The dipole polarizability of a two-scale Coulomb well, in three dimensions

One particle moves in the 3D continuum with H = −½∇² + V and V = −1/(3r) + [4/9 − 2/(3r)]/[1 + (1/3) exp(2r/3)]. The positive function ψ = exp(−r) + (1/3) exp(−r/3) solves Hψ = Eψ with E = −1/18, and so is the ground state. For W = r cos θ, bound α = 2⟨Wψ|(H − E)⁻¹|Wψ⟩/⟨ψ|ψ⟩ from both sides, using only averages in ψ. Bounds are rounded outwards. Widths are taken from the printed bounds; other table entries, intermediate steps and diagnostics use unrounded values.

As an exception, percentages come from the printed numbers.

The density ψ² has ⟨r⟩ = 321/100, ⟨r²⟩ = 1587/100, ⟨r³⟩ = 8601/80 and ⟨r⁴⟩ = 29421/32. With u = rψ′/ψ, ⟨u²⟩ = 273/100, ⟨u²r⟩ = 1203/80 and ⟨u²r²⟩ = 3663/32, and by parts ⟨2urᵏ⟩ = −(k + 3)⟨rᵏ⟩. The angular factor Y = cos θ has mean square 1/3, and −r²∇²Y = 2Y.

For a trial response Fψ, the energy above E is ½⟨|∇F|²⟩, so Hylleraas's principle reads α ≥ ⟨4FW − |∇F|²⟩. With F = f(r)Y this is (1/3)⟨4fr − f′² − 2f²/r²⟩. The best multiple of r gives Kirkwood's α ≥ (1/3)×(1587/50)²/3 = 279841/2500 ≈ 111.9. Adding r² gives the matrix [3, 321/25; 321/25, 4761/50] and source v = (1587/50, 8601/40), so f = 145201r/67108 + 131963r²/67108 and α ≥ (1/3)×491.507 ≈ 163.83.

From above, take any flow J that carries the induced charge, −∇·(ψ²J) = 2ψ²W. Then ⟨4FW − |∇F|²⟩ = ⟨|J|² − |J − ∇F|²⟩, so α ≤ ⟨|J|²⟩ (Thomson's principle), with no need for a gap. For J = aY r̂ + br∇Y, any a(r) fixes 2b = 2r² + ra′ + (2 + 2u)a, and α ≤ (1/3)⟨a² + 2b²⟩. A purely angular flow gives α ≤ (2/3)⟨r⁴⟩ = 9807/16 ≈ 613.0. For a = c, the bound is (1/6)[29421/8 − 2×(4761/50)c + Bc²], with B = 4×(273/100) − 6 = 123/25. At c = 1587/82 it is α ≤ 5015037/16400 ≈ 305.8. Two terms have B = [123/25, 2163/100; 2163/100, 31269/200] and the source 3v, so a = 98857/31890 + 412652r/111615 and α ≤ 166.26.

With n terms on each side (powers 1, 2, 3, 4, … in f, and one lower in a):
n | ms | α ≥ | α ≤ | width/α
1 | 2 | 111 | 306 | 119%
2 | 4 | 163.8 | 166.3 | 1.5%
3 | 8 | 163.98 | 164.63 | 0.40%
4 | 10 | 164.00 | 164.44 | 0.27%
6 | 21 | 164.09 | 164.34 | 0.15%
8 | 34 | 164.117 | 164.159 | 0.026%
12 | 82 | 164.1186 | 164.1262 | 0.0046%

Before rounding, the width is exactly ⟨|J − ∇F|²⟩. The flow accounts for 73% of it at n = 1 and 87% at n = 2. Kirkwood's value, 279841/2500, is 32% too low. Read backwards with the last row, Unsöld's α ≤ 2⟨W²⟩/Δ limits the gap Δ from E to this channel's spectrum to at most 0.06447, which says less than the continuum's threshold, 1/18 above E.